Delsarte–Yudin bounds for 39 particles on the sphere S² with the Yukawa repulsion exp(−6r)/r

N = 39 classical particles lie on the unit sphere in ℝ³, and r is the chord between two. The energy E sums exp(−6r)/r over all 741 pairs, and E₀ is its minimum.

Bounds are rounded outwards (lower ones down, upper ones up). Gaps come from the printed bounds, and shares of the gap are rounded so that they add up.

Write exp(−6r)/r as f(t), with t = x·y = 1 − r²/2. The zonal polynomials of S² are P₁ = t, P₂ = (3t² − 1)/2, P₃ = (5t³ − 3t)/2, P₄ = (35t⁴ − 30t² + 3)/8, P₅ = (63t⁵ − 70t³ + 15t)/8, P₆ = (231t⁶ − 315t⁴ + 105t² − 5)/16, P₇ = (429t⁷ − 693t⁵ + 315t³ − 35t)/16, … By the addition theorem, each structure factor S_k = 1 + (2/39) Σ_pairs P_k(t) is a sum of squares. For h = Σ c_k P_k,
E = 760.5 c₀ − 19.5 h(1) + Σ_pairs (f − h) + 19.5 Σ_(k≥1) c_k S_k,
so E₀ ≥ 760.5 c₀ − 19.5 h(1) if h ≤ f and c₁, c₂, … ≥ 0.

Where should h touch f? The uniform moments are ⟨t^j⟩ = 0, 1/3, 0, 1/5, 0, 1/7, 0, 1/9, 0, … If S₁ to S_m vanished, a particle's 38 partners would have Σ t^j = 39⟨t^j⟩ − 1 = −1, 12, −1, 34/5, −1, 32/7, −1, 10/3, −1, … up to j = m. Rule m, the Gauss or Radau quadrature for these sums, puts w partners at each root t of a polynomial. As f's derivatives are nonnegative, its Hermite interpolant there is an h ≤ f. Each has c_k ≥ 0, and proves E₀ ≥ 19.5 Σ w f. The last column is the rule's own 1 + Σ w P_(m+1)(t), which no real configuration can make negative. The table skips some m, and its entries are calculated from the unrounded t and w.
m | polynomial | t (w) | f(t) | lower bound | S_(m+1)
1 | 38t + 1 | −1/38 (38) | 0.0001290 | 0.09 | −18
2 | (t + 1)(37t − 11) | −1 (9.48), 11/37 (28.52) | 3.072×10⁻⁶, 0.0006870 | 0.38 | −19
3 | 35t² + 2t − 11 | −0.590 (18.92), 0.533 (19.08) | 1.265×10⁻⁵, 0.003132 | 1.16 | −13
4 | (t + 1)(55t² − 18t − 11) | −1 (4.19), −0.313 (19.36), 0.640 (14.45) | 3.072×10⁻⁶, 3.702×10⁻⁵, 0.007239 | 2.05 | −13
6 | (t + 1)(315t³ − 95t² − 135t + 19) | −1 (2.34), −0.593 (12.3), 0.134 (14.59), 0.761 (8.78) | 3.072×10⁻⁶, 1.252×10⁻⁵, 0.0002824, 0.02277 | 3.98 | −9.6
7 | 805t⁴ + 140t³ − 630t² − 60t + 57 | −0.868 (6.44), −0.373 (12.1), 0.276 (12.23), 0.791 (7.23) | 4.752×10⁻⁶, 2.900×10⁻⁵, 0.0006089, 0.03207 | 4.676 | −6.9
8 | (t + 1)(399t⁴ − 84t³ − 266t² + 36t + 19) | −1 (1.46), −0.739 (8.13), −0.220 (11.44), 0.362 (10.59), 0.807 (6.38) | 3.072×10⁻⁶, 7.411×10⁻⁶, 5.438×10⁻⁵, 0.001011, 0.03888 | 5.056 | −5.7
9 | 294t⁵ + 105t⁴ − 280t³ − 70t² + 50t + 5 | −0.916 (4.14), −0.585 (8.44), −0.093 (10.28), 0.420 (9.25), 0.816 (5.88) | 4.050×10⁻⁶, 1.289×10⁻⁵, 9.514×10⁻⁵, 0.001452, 0.04334 | 5.250 | −2.2
10 | (t + 1)(693t⁵ + 105t⁴ − 630t³ − 70t² + 105t + 5) | −1 (0.81), −0.849 (4.9), −0.510 (8.1), −0.047 (9.61), 0.436 (8.81), 0.818 (5.76) | 3.072×10⁻⁶, 5.079×10⁻⁶, 1.705×10⁻⁵, 0.0001173, 0.001606, 0.04435 | 5.286 | 3.6
At m = 11, 231t⁶ + 462t⁵ − 105t⁴ − 420t³ − 35t² + 70t + 5 has a root outside (−1, 1). Rule 10 has S₁₂ = 10, S₁₃ = −3.7, S₁₄ = −1.4, S₁₅ = 0.68, S₁₆ = 0.29.

For an explicit h of degree 6, round the nodes to −1, −0.6, −0.6, 0.15, 0.15, 0.75, 0.75 (doubled where h is tangent). Calculated unrounded and shown to 5 decimals (or to one digit where that would give 0), f's divided differences are
order 0: 3×10⁻⁶, 0.00001, 0.00001, 0.00031, 0.00031, 0.02032, 0.02032
order 1: 0.00002, 0.00004, 0.00039, 0.00159, 0.03336, 0.21308
order 2: 0.00005, 0.00046, 0.0016, 0.05294, 0.29953
order 3: 0.00036, 0.00151, 0.03803, 0.41099
order 4: 0.00101, 0.02705, 0.27627
order 5: 0.01488, 0.18461
order 6: 0.09699
h = 3×10⁻⁶ + 0.00002(t + 1) + 0.00005(t + 1)(t + 0.6) + 0.00036(t + 1)(t + 0.6)² + 0.00101(t + 1)(t + 0.6)²(t − 0.15) + 0.01488(t + 1)(t + 0.6)²(t − 0.15)² + 0.09699(t + 1)(t + 0.6)²(t − 0.15)²(t − 0.75)
= −0.00034 + 0.0058t − 0.00161t² − 0.05663t³ − 0.01946t⁴ + 0.12642t⁵ + 0.09699t⁶
= 0.00909 + 0.026 P₁ + 0.03399 P₂ + 0.03353 P₃ + 0.02578 P₄ + 0.01605 P₅ + 0.00672 P₆.
Here f − h = (t + 1)(t + 0.6)²(t − 0.15)²(t − 0.75)² f⁽⁷⁾(ξ)/5040 ≥ 0, h(1) = 0.1512 and E₀ ≥ 3.9.

Rule 10 violates S₁₃ ≥ 0. Linear programs go further, with h ≤ f proved in interval arithmetic.
degree | k > 10 held at S_k ≈ 0 | nearest shells t (w) with w ≥ 0.01, uncertified | lower bound | next S_k ≤ −0.002 (k ≤ 30) | seconds
13 | 13 | −0.039 (9.42), 0.438 (8.75), 0.818 (5.75) | 5.289 | S₁₄ = −5.1 | 0.09
14 | 13, 14 | −0.007 (8.3), 0.442 (8.56), 0.818 (5.73) | 5.294 | S₁₅ = −4.7 | 0.09
15 | 13, 14, 15 | 0.086 (4.86), 0.45 (8.15), 0.819 (5.7) | 5.302 | S₁₆ = −4.1 | 0.09
16 | 13, 14, 15, 16 | 0.212 (3.34), 0.463 (7.34), 0.819 (5.67) | 5.308 | S₁₇ = −3.5 | 0.1
30 | 13, 14, 15, 16, 17, 18, 19, 22, 25, 26, 27, 28, 29 | 0.346 (4.86), 0.498 (4.71), 0.82 (5.61) | 5.3168 | – | 0.1

The best of 1000 numerical descents has, numerically, the point group D3h, 6 kinds of site (12 + 6 + 6 + 6 + 6 + 3) and the Delaunay coordinations 5 (×12), 6 (×27), with t from −0.997 to 0.846. Its verified energy gives 5.3168 ≤ E₀ ≤ 5.4109. Relative to the upper bound, the gap is 98% at degree 1, 93% at 2, 79% at 3, 62% at 4, 26% at 6, 14% at 7, 6.6% at 8, 3.0% at 9, 2.3% at 10, 2.3% at 13, 2.2% at 14, 2.0% at 15, 1.9% at 16 and 1.7% at 30.

Of the remaining gap of 0.0941, Σ (f − h) supplies 50.4% (all shares are uncertified, and from unrounded values). Here the trial's pairs are assigned to the relaxed optimum's nearest shell in t, for the first 7 of 12:
r | partners, relaxed | partners, trial | share of gap
0.600 | 5.61 | 5.69 | 49.3%
1.002 | 4.71 | 4.92 | 0.9%
1.144 | 4.86 | 4.92 | 0.2%
1.439 | 7.04 | 6.15 | under 0.1%
1.580 | 3.27 | 2.92 | under 0.1%
1.601 | 0.38 | 1.85 | under 0.1%
1.730 | 1.66 | 1.08 | under 0.1%
The S_k supply 49.6%, with 15.2% from those that the next table leaves out. Forbidding P_k at degree 30 adds the last column to the relative gap. A 0 means zero within the solvers' tolerance.
k | c_k | relaxed S_k | trial S_k | share of gap | loss
1 | 0.0457 | 0 | 0 | 0% | 98%
2 | 0.0632 | 0 | 0.00059 | 0.8% | 95%
6 | 0.0352 | 0 | 0.0099 | 7.3% | 33%
8 | 0.0117 | 0 | 0.0081 | 2.0% | 10%
9 | 0.00492 | 0 | 0.033 | 3.3% | 4.0%
10 | 0.00130 | 0 | 0.50 | 13.5% | 0.23%
11 | 0 | 5.9 | 5.6 | 0% | 0
12 | 0 | 4.0 | 3.0 | 0% | 0
13 | 0.000433 | 0 | 0.14 | 1.2% | 0.29%
14 | 0.000766 | 0 | 0.40 | 6.3% | 0.28%

No slack term can exceed the gap, so a ground state has every r ≥ 0.38 (by interval bounds on the last f − h; the trial's least is 0.554) and S₁ ≤ 0.0941/(19.5c₁) ≤ 0.11, or |Σx| ≤ 2.1.